Weighted clusters for the SU(4) Heisenberg model on a six-coordinated hexagonal net, J = (1, 1, 1)

SU(4) spins, each with four colours, sit on an infinite six-coordinated hexagonal net. Its 3D cell has six sites (A1 to A6), and A3(0,1,0) is A3 shifted by (0,1,0) cells. Each cell's 18 bonds form three symmetry classes:
class 1, J₁ = 1: A1–A4, A1–A5, A2–A3(0,1,0), A2–A6(−1,0,0), A3–A6(−1,−1,0), A4–A5 (making triangles)
class 2, J₂ = 1: A1–A2, A1–A2(0,0,−1), A3–A4, A3–A4(0,0,1), A5–A6, A5–A6(0,0,−1) (making chains)
class 3, J₃ = 1: A1–A3, A1–A6(−1,0,−1), A2–A4(0,1,1), A2–A5, A3–A5(−1,−1,1), A4–A6 (making chains)
H = Σ J Pᵢⱼ counts each bond once. Pᵢⱼ swaps two sites' colours. Bound the ground-state energy per site, e.

Bounds are rounded outwards (lower ones down, upper ones up), and a tiny safety margin can shift even round values. Gaps and percentages come from the printed numbers.

Let p₁, p₂, p₃ be the means of ⟨P⟩ over each class. Then e = p₁ + p₂ + p₃. The contents of Young diagrams with at most four rows show 2p₁ + 2p₂ + 2p₃ ≥ −3 on a six-arm star (A1, A2, A3, A4, A5, A2(0,0,−1), A6(−1,0,−1)). Multiplying by 0.5 gives e ≥ −1.5000.

Any state bounds e from above. These repeat a unit along the given cell vectors, perhaps with commuting or disjoint gates on top, so that interval arithmetic can evaluate them on the infinite lattice.
optimized unit | repeated by | e ≤
twelve unentangled spins | (1,0,0) (0,1,0) (0,0,2) | 10⁻⁶
three 8-site clusters | (1,2,−1) (1,0,0) (0,0,2) | −0.7198
three 8-site clusters joined by eleven 2-site gates | (1,2,−1) (1,0,0) (0,0,2) | −0.7515

For Anderson's cluster bound, spread one cell's total couplings, 6 for p₁, 6 for p₂ and 6 for p₃, over the matching terms in a cluster, to make an operator W. Averaged over its symmetry copies, ⟨W⟩ = 6e in the ground state, so e ≥ λ/6 for its lowest eigenvalue λ. The weights can be tuned, and other terms added with weights that cancel over equivalent places, since neither changes that average. These are five of 38 clusters tried with tuned weights, each the best trade-off of bound and simplicity in its size range, except IV, picked as a weaker contrast:
I, A1 with four of its six neighbours: A1, A5, A4, A2, A3
II, A1 with its six neighbours: A1, A5, A4, A2, A3, A2(0,0,−1), A6(−1,0,−1)
III, A1 with its six neighbours and one further site: A1, A5, A4, A2, A3, A2(0,0,−1), A6(−1,0,−1), A3(0,0,−1)
IV, a class-1 bond with six of its eight neighbours: A1, A4, A5, A3, A2, A6, A3(0,0,−1), A2(0,0,−1)
V, A1 with its six neighbours and three further sites: A1, A5, A4, A2, A3, A2(0,0,−1), A6(−1,0,−1), A3(0,1,−1), A4(0,1,0), A3(0,1,0)

The table has certified lower bounds on e, with the number of free weights in brackets. The gap is from a row's best bound to the best trial state's energy, relative to 1.5015, that state's depth below the infinite-temperature energy 0.75.
cluster | sites | bonds by class | equal weights | tuned weights | added pair terms | added three-site terms | gap | seconds
I | 5 | 3+2+2 | −2.3091 | −2.1234 (4) | −2.1234 (5) | −2.1234 (8) | 91% | 0.2
II | 7 | 4+3+3 | −1.9330 | −1.5001 (7) | −1.5001 (8) | −1.5001 (12) | 50% | 0.6
III | 8 | 4+4+3 | −1.9609 | −1.5001 (8) | −1.5001 (13) | −1.5001 (23) | 50% | 1
IV | 8 | 3+5+3 | −1.8338 | −1.7694 (8) | −1.7388 (18) | −1.7354 (45) | 66% | 3
V | 10 | 7+5+4 | −1.9770 | −1.5001 (13) | −1.4992 (25) | not run | 50% | 18
On V, tuned weights close 39% of the gap from −1.9770 and added pair terms 0.073%. The 7 sites of II beat the 8 of IV by 0.2353.

Number the sites of II from 1 to 7. Each row's terms share its weight evenly.
for | terms | equal weight | mean in a ground state of that W | tuned weight
p₁ | 1–2 | 1.5 | −0.296 | 3
p₁ | 1–3 | 1.5 | −0.296 | 3
p₁ | 2–3 | 1.5 | −0.622 | 0
p₁ | 6–7 | 1.5 | −1.000 | 0
p₂ | 1–4 | 2 | −0.476 | 3
p₂ | 1–6 | 2 | −0.703 | 3
p₂ | 3–5 | 2 | −0.890 | 0
p₃ | 1–5 | 2 | −0.476 | 3
p₃ | 1–7 | 2 | −0.703 | 3
p₃ | 2–4 | 2 | −0.890 | 0
Equal weights let p₁ be −1.000 on 6–7 but −0.296 on the equivalent 1–2. Tuning gives these two terms the weights 0 and 3.0, and both means become −0.556 in a mixture of the tuned W's lowest states. For the Young diagrams [2,2,2,1], [3,2,1,1], [4,1,1,1], [3,3,1], [4,2,1], W's lowest levels are −9.0000, −9.0000, −9.0000, −6.0000, −6.0000, and no other sector goes below the least of them. With these rounded weights, interval Cholesky factorization proves W ≥ −9.0001, so e ≥ −1.5001.

The best lower bound is the table's entry for V with added pair terms, whose certificate isn't printed. So −1.4992 ≤ e ≤ −0.7515, which is 0.7515 to 1.4992 below the unentangled state's 0.
uncertified mean | optimum of cluster V | best trial state | difference × coefficient in e
p₁ | −0.5249 | −0.3999 | 0.1250
p₂ | −0.4815 | −0.2359 | 0.2456
p₃ | −0.4926 | −0.1157 | 0.3769
The last column adds up to 0.7475, which differs from cluster V's gap of 0.7477 owing to rounding.

Retuning cluster II, without added terms, at other values of J₃ gives these bounds, beside its uncertified means:
J₃ | e ≥ | p₁ | p₂ | p₃
0.25 | −1.3738 | −0.78 | −0.58 | −0.03
0.5 | −1.3949 | −0.78 | −0.55 | −0.13
0.75 | −1.4383 | −0.73 | −0.55 | −0.21
1.25 | −1.6990 | −0.30 | −0.37 | −0.83
1.5 | −1.9110 | −0.25 | −0.36 | −0.87
2 | −2.3580 | −0.19 | −0.33 | −0.92
Used as a trial state at another J₃, the original ground state has energy e + (p₃)(J₃ − 1), which can't be below that row's bound. Since e ≤ −0.7515, J₃ = 0.25 gives p₃ ≤ (−1.3738 + 0.7515)/(−0.75) ≤ 0.830.